Completing the square for HeH₂³⁺ as a bent triatomic

Nuclei 1–3, of charges 2, 1, 1, are fixed in the xy plane with R₁₂ = 1.5, R₂₃ = 2.25 and an angle of 75° at 2, which the x axis bisects. An electron in ℝ³, at distances r₁, r₂, r₃ from them, has H = −½Δ − 2/r₁ − 1/r₂ − 1/r₃ in atomic units. We bound its ground energy E from below by an inequality that holds point by point.

Bounds are rounded outwards (lower ones down, upper ones up), and the proved floor on W also leaves a small margin. Gaps, and the percentages of them closed, come from the printed numbers.

For any real vector field F, ‖∇ψ + Fψ‖² ≥ 0 shows that E is at least the infimum of W = V + ½div F − ½|F|², V being H's potential. With unit vectors uᵢ pointing away from the nuclei, div uᵢ = 2/rᵢ. So F = 2u₁ + u₂ + u₃ cancels V exactly, but reaches |F| = 4 far away and proves only E ≥ −8.

The point group is Cs, and no two sites are equivalent. The distances are
site | to 1 | to 2 | to 3
1 | 0 | 1.5 | 2.36
2 | 1.5 | 0 | 2.25
3 | 2.36 | 2.25 | 0

Keep those cusps but let F = Σ fᵢuᵢ weaken with tᵢ = rᵢ/(rᵢ + 1.5). Then V + ½div F = Σ [(fᵢ − Zᵢ)/rᵢ + ½uᵢ·∇fᵢ], Zᵢ being the charges. Tuning the coefficients, and then searching among round ones nearby, gives
f₁ = 2 − 3t₁ − 1.5t₁² + 3.5t₁t₂ + 2.5t₁t₃,
f₂ = 1 − 1.5t₂ − 1.5t₂² + 1.5t₂t₁ + 0.5t₂t₃,
f₃ = 1 − 0.5t₃ − 2t₃² + 0.5t₃t₂.
Far away every t is 1, so Σ fᵢ = 3.5 + 0 + (−1) = 2.5 and W = −3.125. At some nearer points, in floating point, with W from the two rounded columns before it:
point | all tᵢ | all fᵢ | V + ½div F | ½F² | W
centroid | 0.42 0.40 0.49 | 1.58 0.51 0.37 | −2.010 | 0.877 | −2.887
midway 1–2 | 0.33 0.33 0.59 | 1.72 0.60 0.10 | −2.175 | 0.620 | −2.795
midway 2–3 | 0.52 0.43 0.43 | 1.37 0.51 0.51 | −1.824 | 0.939 | −2.763
midway 1–3 | 0.44 0.50 0.44 | 1.64 0.31 0.50 | −1.769 | 0.843 | −2.612
1.5 beyond 1, seen from the centroid | 0.50 0.65 0.72 | 2.16 0.11 −0.15 | −0.536 | 2.244 | −2.780
At a nucleus W stays finite, but can depend on the direction of approach: −3.10 ± 0.22 at 1, −2.92 ± 0.29 at 2 and −2.18 ± 0.39 at 3. The lowest value that a search finds is −3.400, at the distances 0.54, 1.5, 2.4 from the nuclei. Points prove nothing between them, so interval arithmetic covers space, up to symmetry, with about 30000 boxes, and proves W ≥ −3.41 in all of them and beyond. Hence E ≥ −3.41.

W is concave in the coefficients, so tuning them is a convex problem. The proved floors below come from unrounded coefficients, tuned with a penalty on their size and a margin far away to spare boxes; the last column is the optimum without those, on sample points and uncertified. If ten million boxes give no proof, the penalty is raised, and the table counts only the last try. Gaps are measured from the top of −3.139 ≤ E ≤ −3.122, which 13 Sturmian shells give in 2.6 s.
terms in fᵢ | coefficients | E ≥ | gap/(−E) | boxes | time | optimum
tᵢ | 3 | −5.18 | 66% | 2000 | 0.2 s | −5.14
up to tᵢ² | 6 | −4.18 | 34% | 8000 | 0.3 s | −4.12
up to tᵢ⁴ | 12 | −3.49 | 12% | 80000 | 0.5 s | −3.48
up to tᵢ², tᵢtⱼ | 12 | −3.38 | 8.3% | 30000 | 1.0 s | −3.36
up to tᵢ³, tᵢtⱼ | 15 | −3.27 | 4.7% | 60000 | 1.0 s | −3.26
up to tᵢ⁴, tᵢtⱼ, tᵢ²tⱼ, tᵢtⱼ² | 30 | −3.148 | 0.83% | 3000000 | 5.6 s | −3.146

From the optimum −4.12, two more powers of tᵢ close 64% of the gap, and the products tᵢtⱼ instead close 76%. Leaving out one product lowers the optimum −3.36 to −3.61 for t₁t₂ (1.5 apart), but widens the fourth row's optimal gap by under a fifth for t₁t₃ (2.36 apart) or t₂t₃ (2.25 apart).